Stark shift of dibromoborane at 200 kV/cm

Treat dibromoborane (SMILES BrBBr) as a rigid rotor with principal axes a, b and c, ignoring nuclear spin. Its calculated dipole (B3LYP/def2-TZVPPD) is 0.39 D along the b axis. With no angular momentum about the field, a state is a function of the field's direction n = (x, y, z) in the frame (a, b, c). In GHz, with its rounded rotational constants, a coupling of 0.5034 per D·kV/cm and L = −i n×∇ on the unit sphere,

H = 38.9 L_x² + 1.158 L_y² + 1.125 L_z² − 39.3y.

Bound its lowest eigenvalue E, and how well 200 kV/cm orients the dipole. All claims are about this model, not about experiment.

Bounds, including derived ones and any figure marked "at least", are rounded outwards (lower ones down, upper ones up). Gaps and percentages come from the printed bounds.

The field term alone gives E ≥ −39.3. To use the kinetic energy, take Barta's bound E ≥ min Hψ/ψ with ψ = exp(k·n). The linear part of this local energy is (40.025k_y − 39.3)y, when k_x = k_z = 0, and the rest is −38.9(n×k)_x² − 1.158(n×k)_y² − 1.125(n×k)_z². Cancelling the linear part, with k ≈ (0, 0.982, 0), proves E ≥ −37.6. The better choice k = (0, 0.6, 0) has

Hψ/ψ ≈ −15.285y − 0.405x² − 14.004z².

Add 14.01(x² + y² + z² − 1), which is zero, and complete the squares:

13.61x² + 14.01(y − 0.5455)² + 0.006z² − 18.179.

Done in exact fractions, this gives E ≥ −18.18.

From above, k = (0, 0.8, 0) has |⟨n⟩| = coth 2|k| − 1/(2|k|) = 0.45999, with |k| = 0.80000, and energy (0.45999/0.80000)(20.0125·0.8² − 39.3·0.8). Hence E ≤ −10.7.

For a convergent ladder, keep the spherical harmonics up to J, and within the rest replace the field term by its minimum, −39.3. That lowers H and leaves only shell J + 1 coupled; higher shells lie above 1.125(J + 2)(J + 3) − 39.3. At J = 0 the coupled levels solve E = −39.3²/[3(0.73 − E)], the rest of shell 1 lies at −37.02 and 0.76, and the bound is the least of all these.

J | lower | Ritz (upper) | gap/|E| | time
0 | −38 | 0 | 316% | 5 ms
1 | −35 | −10 | 208% | 4 ms
2 | −28 | −11 | 141% | 7 ms
3 | −19.1 | −11.9 | 60% | 6 ms
4 | −12.0321 | −12.0240 | 0.067% | 8 ms
5 | −12.02845 | −12.02793 | 0.0043% | 9 ms
6 | −12.028132 | −12.028120 | 0.00010% | 10 ms
7 | −12.028128 | −12.028127 | 8.3×10⁻⁶% | 20 ms

So the exponentials miss E by 51% from below and 11% from above, and the ladder passes them at J = 4 and J = 2. Second-order perturbation theory, −(39.3²/40.025)/3 = −12.863, is too low by at least 0.83. Harmonic libration about the field, with quanta 9.403 and 55.30, gives half their sum less 39.3, or −6.95, too high by at least 5.0.

E is concave in the field, and its slope against the relative field is −39.3⟨cos⟩, for the angle between dipole and field. At 198 and 202 kV/cm it is at least −11.8151 and −12.2424, against at most −12.0281 midway. So (−11.8151 + 12.0281)/0.01 ≤ 39.3⟨cos⟩ ≤ (−12.0281 + 12.2424)/0.01, and for dibromoborane ⟨cos⟩ lies in [0.5419, 0.5453]. The next eigenvalue of this H, 2.283 above E without a field, lies in [−5.485855, −5.485851] by the last row's matrices, which is 6.54227 to 6.54228 above it.

Gaps and ratios use the printed bounds unless stated. Intermediate decimals and uncertified values are each rounded from full precision. The comparisons with E use the table's best bounds, which are tighter than the worked exponentials'.